One electron on the bare nuclei of C₄H₄O₂ (SMILES CC#COC=O)

The 10 nuclei of C₄H₄O₂ are fixed by this idealized Z-matrix, in bohr and degrees:
C1
C2 C1 2.75
C3 C2 2.25 C1 180
O4 C3 2.5 C2 180
C5 O4 2.55 C3 116
O6 C5 2.3 O4 128 C3 0
H7 C1 2.05 C2 111 C5 −5
H8 C1 2.05 C2 111 H7 120
H9 C1 2.05 C2 111 H7 −120
H10 C5 2.1 O4 108 C3 180
One nonrelativistic electron in ℝ³ has H = −½Δ − Σ Zᵢ/rᵢ in atomic units. We enclose the deepest levels of this ion, C₄H₄O₂⁴³⁺.

Bounds are rounded outwards (lower ones down, upper ones up). Percentages come from the printed numbers.

Near a nucleus Z, the other 9 attract by Φ + U₁ + U₂ + …, where the multipole Uₗ has the angular mean square (Mₗrˡ)²/(2l+1), so M₁ is the field. Its 1s level should be near e = −Z²/2 − Φ. Distances are shown rounded, but all sums use them unrounded.
C1: Φ = 6/2.75 + 6/5 + 8/7.5 + 6/8.92 + 8/8.77 + 3×1/2.05 + 1/10.9 ≈ 7.589, so e ≈ −25.589. The fields, 0.79 from C2, 0.24 from C3, 0.24 from H7, 0.24 from H8 and 5 more, combine to M₁ = 1.09; M₂ = 0.265 and M₃ = 0.219.
C2: Φ = 6/2.75 + 6/2.25 + 8/4.75 + 6/6.30 + 8/6.53 + 3×1/3.98 + 1/8.20 ≈ 9.587, so e ≈ −27.587. The fields, 1.2 from C3, 0.79 from C1, 0.35 from O4, 0.19 from O6 and 5 more, combine to M₁ = 0.894; M₂ = 0.952 and M₃ = 0.143.
C3: Φ = 6/5 + 6/2.25 + 8/2.5 + 6/4.28 + 8/5.08 + 3×1/6.05 + 1/6.04 ≈ 10.704, so e ≈ −28.704. The fields, 1.3 from O4, 1.2 from C2, 0.33 from C5, 0.31 from O6 and 5 more, combine to M₁ = 0.509; M₂ = 1.15 and M₃ = 0.048.
O4: Φ = 6/7.5 + 6/4.75 + 6/2.5 + 6/2.55 + 8/4.36 + 3×1/8.45 + 1/3.77 ≈ 9.271, so e ≈ −41.271. The fields, 0.96 from C3, 0.92 from C5, 0.42 from O6, 0.27 from C2 and 5 more, combine to M₁ = 1.57; M₂ = 0.553 and M₃ = 0.271.
C5: Φ = 6/8.92 + 6/6.30 + 6/4.28 + 8/2.55 + 8/2.3 + 1/9.36 + 1/10.0 + 1/10.1 + 1/2.1 ≈ 10.424, so e ≈ −28.424. The fields, 1.5 from O6, 1.2 from O4, 0.33 from C3, 0.23 from H10 and 5 more, combine to M₁ = 1.50; M₂ = 0.827 and M₃ = 0.424.
O6: Φ = 6/8.77 + 6/6.53 + 6/5.08 + 8/4.36 + 6/2.3 + 1/8.70 + 1/9.97 + 1/10.1 + 1/3.89 ≈ 7.799, so e ≈ −39.799. The fields, 1.1 from C5, 0.42 from O4, 0.23 from C3, 0.14 from C2 and 5 more, combine to M₁ = 1.84; M₂ = 0.569 and M₃ = 0.222.

Cutting space into disjoint balls and their exterior, with Neumann conditions, lowers every level. For a nucleus alone in a ball of radius d, the slopes of hydrogen's regular s and p solutions at Zd give floors, in units of Z²: O (d = 0.7) has its first two levels above −0.503×64 and −0.181×64; C (d = 0.9) has its first two levels above −0.504×36 and −0.183×36; H (d = 0.6) has no level under −2.557. In O4's ball the others attract by at most Σ Z/(distance − 0.7) ≈ 6/6.8 + 6/4.05 + 6/1.8 + 6/1.85 + 8/3.66 + 3×1/7.75 + 1/3.07, which rounds up to 11.9. The exterior's potential is harmonic, so it is lowest on some ball's surface. For each ball, here are that attraction, the floors under its first two levels, and the floor under the potential on its surface.
ball | others | first | second | surface
C1 | 10.4 | −28.6 | −17.0 | −17.1
C2 | 13.5 | −31.7 | −20.1 | −20.2
C3, C5 | 15.4 | −33.6 | −22.0 | −22.1
O4 | 11.9 | −44.1 | −23.5 | −23.4
O6 | 9.8 | −42.0 | −21.4 | −21.3
H10 (the worst H) | 11.8 | −14.4 | – | −13.5
So at most 6 levels lie under ρ = −23.5, set by O4's second level, and the ground energy is at least −44.1, against −968 for the united atom.

With that count, Temple's lower bound lies about σ²/(−23.5 − e) under the energy of a trial function with variance σ². A plain 1s has σ² ≈ M₁²/Z² + 9M₂²/2Z⁴ + 45M₃²/Z⁶. The factor 1 + Σ Uₗ(1/(lZ²) + r/((l+1)Z)), over l ≤ L, cancels those multipoles and gains about 9M₁²/4Z⁴ + 15M₂²/2Z⁶ + 525M₃²/8Z⁸.
C1: σ² ≈ 1.09²/36 + 0.265²/288 + 0.219²/1037 ≈ 0.033, and with every remainder bounded it is at most 0.034, costing 0.034/2.09 = 0.016. Polarizing gains 0.0021 + 1.1×10⁻⁵ + 1.9×10⁻⁶, and leaves σ² ≤ 0.00050, 0.00012, 5.7×10⁻⁵ for L = 1, 2, 3.
C2: σ² ≈ 0.894²/36 + 0.952²/288 + 0.143²/1037 ≈ 0.025, and with every remainder bounded it is at most 0.026, costing 0.026/4.09 = 0.0064. Polarizing gains 0.0014 + 0.00015 + 8.0×10⁻⁷, and leaves σ² ≤ 0.0037, 0.00012, 7.5×10⁻⁵ for L = 1, 2, 3.
C3: σ² ≈ 0.509²/36 + 1.15²/288 + 0.048²/1037 ≈ 0.012, and with every remainder bounded it is at most 0.013, costing 0.013/5.20 = 0.0025. Polarizing gains 0.00045 + 0.00021 + 9.0×10⁻⁸, and leaves σ² ≤ 0.0048, 5.9×10⁻⁵, 5.7×10⁻⁵ for L = 1, 2, 3.
O4: σ² ≈ 1.57²/64 + 0.553²/910 + 0.271²/5825 ≈ 0.039, and with every remainder bounded it is at most 0.039, costing 0.039/17.8 = 0.0022. Polarizing gains 0.0014 + 8.7×10⁻⁶ + 2.9×10⁻⁷, and leaves σ² ≤ 0.00037, 3.0×10⁻⁵, 1.5×10⁻⁵ for L = 1, 2, 3.
C5: σ² ≈ 1.50²/36 + 0.827²/288 + 0.424²/1037 ≈ 0.065, and with every remainder bounded it is at most 0.066, costing 0.066/4.92 = 0.013. Polarizing gains 0.0039 + 0.00011 + 7.0×10⁻⁶, and leaves σ² ≤ 0.0029, 0.00045, 0.00019 for L = 1, 2, 3.
O6: σ² ≈ 1.84²/64 + 0.569²/910 + 0.222²/5825 ≈ 0.053, and with every remainder bounded it is at most 0.054, costing 0.054/16.3 = 0.0033. Polarizing gains 0.0019 + 9.3×10⁻⁶ + 1.9×10⁻⁷, and leaves σ² ≤ 0.00052, 4.1×10⁻⁵, 2.9×10⁻⁵ for L = 1, 2, 3.

Lehmann's method treats the 6 functions together: if (H−λ)(H−ρ) is negative on the span of m of them, m levels lie between λ and ρ. Terms between sites are bounded by Cauchy–Schwarz. This and Ritz's upper bounds take 0.7 s of interval arithmetic. The table has each level's enclosure without polarization, its widths before rounding as L grows, and the best enclosure.
level | near | L=0 | widths at L=1, 2, 3 | best | width/Φ
1 | O4 | [−41.2730, −41.2707] | 2×10⁻⁵, 2×10⁻⁶, 7×10⁻⁷ | [−41.2721253, −41.2721245] | 9×10⁻⁶%
2 | O6 | [−39.8026, −39.7992] | 3×10⁻⁵, 2×10⁻⁶, 2×10⁻⁶ | [−39.801136, −39.801134] | 3×10⁻⁵%
3 | C3 | [−28.7065, −28.7041] | 0.0009, 2×10⁻⁵, 2×10⁻⁵ | [−28.70480, −28.70477] | 0.0003%
4 | C5 | [−28.438, −28.424] | 0.0006, 9×10⁻⁵, 4×10⁻⁵ | [−28.42809, −28.42805] | 0.0004%
5 | C2 | [−27.5936, −27.5871] | 0.0009, 4×10⁻⁵, 3×10⁻⁵ | [−27.58879, −27.58876] | 0.0003%
6 | C1 | [−25.606, −25.588] | 0.0002, 6×10⁻⁵, 3×10⁻⁵ | [−25.59099, −25.59095] | 0.0005%

The O levels spread over at least 1.47, from O4 up to O6. The C levels spread over at least 3.11, from C3 up to C1. To more digits C5's e is in [−28.4240396, −28.4240395], so level 4 lies between 0.00401 and 0.00406 below it. The balls' −44.1 was 6.9% too low.